Temple and Schur bounds for Ni₃Fe₂ as a 5-site fragment of the honeycomb lattice

Sites 1, 4, 5 are Ni²⁺ (s = 1); sites 2, 3 are Fe³⁺ (s = 5/2). H = Σ J Sᵢ·Sⱼ over 4 bonds (model values, cm⁻¹):
J = 10 on 2–4, 3–4
J = 9 on 1–3, 3–5
Bound E(S), the lowest energy of total spin S, and find the ground state's spin.

Bounds are rounded outwards (lower ones down, upper ones up), and the squared elements w and the terms of Schur's sum are rounded up. Errors and differences come from the printed numbers.

With S(…) summing spins, H is H₀ = 9 S(1,5)·S₃ + 10 S(1,2,3,5)·S₄ plus V = −10 S₁·S₄ − 10 S₄·S₅. If S(1,5), S(1,3,5) and S(1,2,3,5) have spins a, b and c, H₀ has Kambe's levels ε = −4.5 a(a+1) + 4.5 b(b+1) − 5 c(c+1) + 5 S(S+1) − 49.375. Piece by piece,
  −10 S₁·S₄ ≥ −10×1×1 = −10
  −10 S₄·S₅ ≥ −10×1×1 = −10
So V ≥ −10 − 10 = −20.

By Weyl, a sector's nth level is at least its nth ε − 20; ρ is this bound for n = 2. Its first Kambe state has ⟨H⟩ = η ≥ E, where each bond of V adds J × projection factors × the dot product of the groups it joins. V's squared elements w to other states follow from 6j symbols, and only nonzero ones are listed. Temple gives E ≥ η − Σw/(ρ − η) if η < ρ. The Schur complement gives E ≥ L if L < ρ and Σ w/(ε − 20 − L) ≤ η − L.

S = 2, 25 multiplets: (a, b, c) = (2, 1/2, 3) at ε = −103, (2, 3/2, 3) at −89.5, (2, 1/2, 2) at −73, (1, 3/2, 3) at −71.5, …
  η = −103 − 10×(−1/9)×(−4) − 10×(−1/9)×(−4) = −1007/9, between −111.88889 and −111.88888, and ρ = −109.5.
  To (2, 3/2, 3) at −89.5: w = (−10 − 10)²×35/81 < 172.84
  To (2, 1/2, 2) at −73: w = (−10 − 10)²×14/81 < 69.1359
  To (2, 3/2, 2) at −59.5: w = (−10 − 10)²×7/81 < 34.568
  Temple: E ≥ −111.88889 − 276.5439/2.38888 ≥ −227.66, worse than Weyl's −123.
  Schur: L = −125.54 works, as 172.84/16.04 + 69.1359/32.54 + 34.568/46.04 ≤ 10.77557 + 2.12465 + 0.75083 = 13.65105 ≤ 13.65111. Weyl's −123 is better.

S = 3, 26 multiplets: (a, b, c) = (2, 3/2, 4) at ε = −99.5, (1, 3/2, 4) at −81.5, (2, 5/2, 4) at −77, (2, 1/2, 3) at −73, …
  η = −99.5 − 10×(1/40)×(−5) − 10×(1/40)×(−5) = −97, and ρ = −101.5.
  To (2, 5/2, 4) at −77: w = (−10 − 10)²×3/16 = 75
  To (2, 1/2, 3) at −73: w = (−10 − 10)²×9/16 = 225
  To (2, 3/2, 3) at −59.5: w = (−10 − 10)²×9/2240 < 1.608
  To (2, 5/2, 3) at −37: w = (−10 − 10)²×9/560 < 6.429
  Temple fails, as η ≥ ρ.
  Schur: L = −113.06 works, as 75/16.06 + 225/20.06 + 1.608/33.56 + 6.429/56.06 ≤ 4.67 + 11.217 + 0.048 + 0.115 = 16.05 ≤ 16.06.

S = 1, 19 multiplets: (a, b, c) = (2, 1/2, 2) at ε = −93, (2, 3/2, 2) at −79.5, (1, 3/2, 2) at −61.5, (2, 3/2, 1) at −59.5, …
  η = −93 − 10×(1/9)×(−3) − 10×(1/9)×(−3) = −259/3, between −86.334 and −86.333, and ρ = −99.5.
  To (2, 3/2, 2) at −79.5: w = (−10 − 10)²×49/72 < 272.3
  To (2, 3/2, 1) at −59.5: w = (−10 − 10)²×7/24 < 116.7
  Temple fails, as η ≥ ρ.
  Schur: L = −111.9 works, as 272.3/12.4 + 116.7/32.4 ≤ 21.96 + 3.602 = 25.562 ≤ 25.566.

S = 4, 23 multiplets: (a, b, c) = (2, 5/2, 5) at ε = −87, (1, 5/2, 5) at −69, (0, 5/2, 5) at −60, (2, 3/2, 4) at −59.5, …
  η = −87 − 10×(3/35)×(−6) − 10×(3/35)×(−6) = −537/7, between −76.715 and −76.714, and ρ = −89.
  To (2, 3/2, 4) at −59.5: w = (−10 − 10)²×44/75 < 234.7
  To (2, 7/2, 5) at −55.5: w = (−10 − 10)²×81/980 < 33.07
  To (2, 5/2, 4) at −37: w = (−10 − 10)²×44/1225 < 14.37
  To (2, 7/2, 4) at −5.5: w = (−10 − 10)²×1/245 < 1.633
  Temple fails, as η ≥ ρ.
  Schur: L = −94.51 works, as 234.7/15.01 + 33.07/19.01 + 14.37/37.51 + 1.633/69.01 ≤ 15.637 + 1.74 + 0.384 + 0.024 = 17.785 ≤ 17.795.

Diagonalization certifies −118.7551 ≤ E(2) ≤ −118.7550. Errors from that upper end, relative to η − E ≈ −111.88888 + 118.755 = 6.86612, with Schur and Ritz keeping the lowest Kambe states exactly:
  Weyl: ≥ −123 (62%)
  Temple: ≥ −227.66 (1586%)
  1 state: ≥ −125.54 (98.8%), ≤ −111.88888 (100%)
  2 states: ≥ −119.54 (11%), ≤ −117.69 (16%)
  3 states: ≥ −119.45 (10%), ≤ −118.00 (11%)
  5 states: ≥ −118.96 (3.0%), ≤ −118.37 (5.6%)
  9 states: ≥ −118.787 (0.47%), ≤ −118.705 (0.73%)
  16 states: ≥ −118.7552 (<0.01%), ≤ −118.7548 (<0.01%)
Second-order perturbation theory, −111.88888 − 172.84/13.5 − 69.1359/30 − 34.568/43.5 ≈ −127.79, is too low by 132% of η − E.

For other spins Weyl gives E(0) ≥ −89.5 from (2, 3/2, 1), E(5) ≥ −85.5 from (2, 7/2, 6), E(6) ≥ −55 from (2, 9/2, 7), and no less for the rest. So S = 2 is lowest, by between −113.06 + 118.755 = 5.695 and −97 + 118.7551 = 21.7551 cm⁻¹.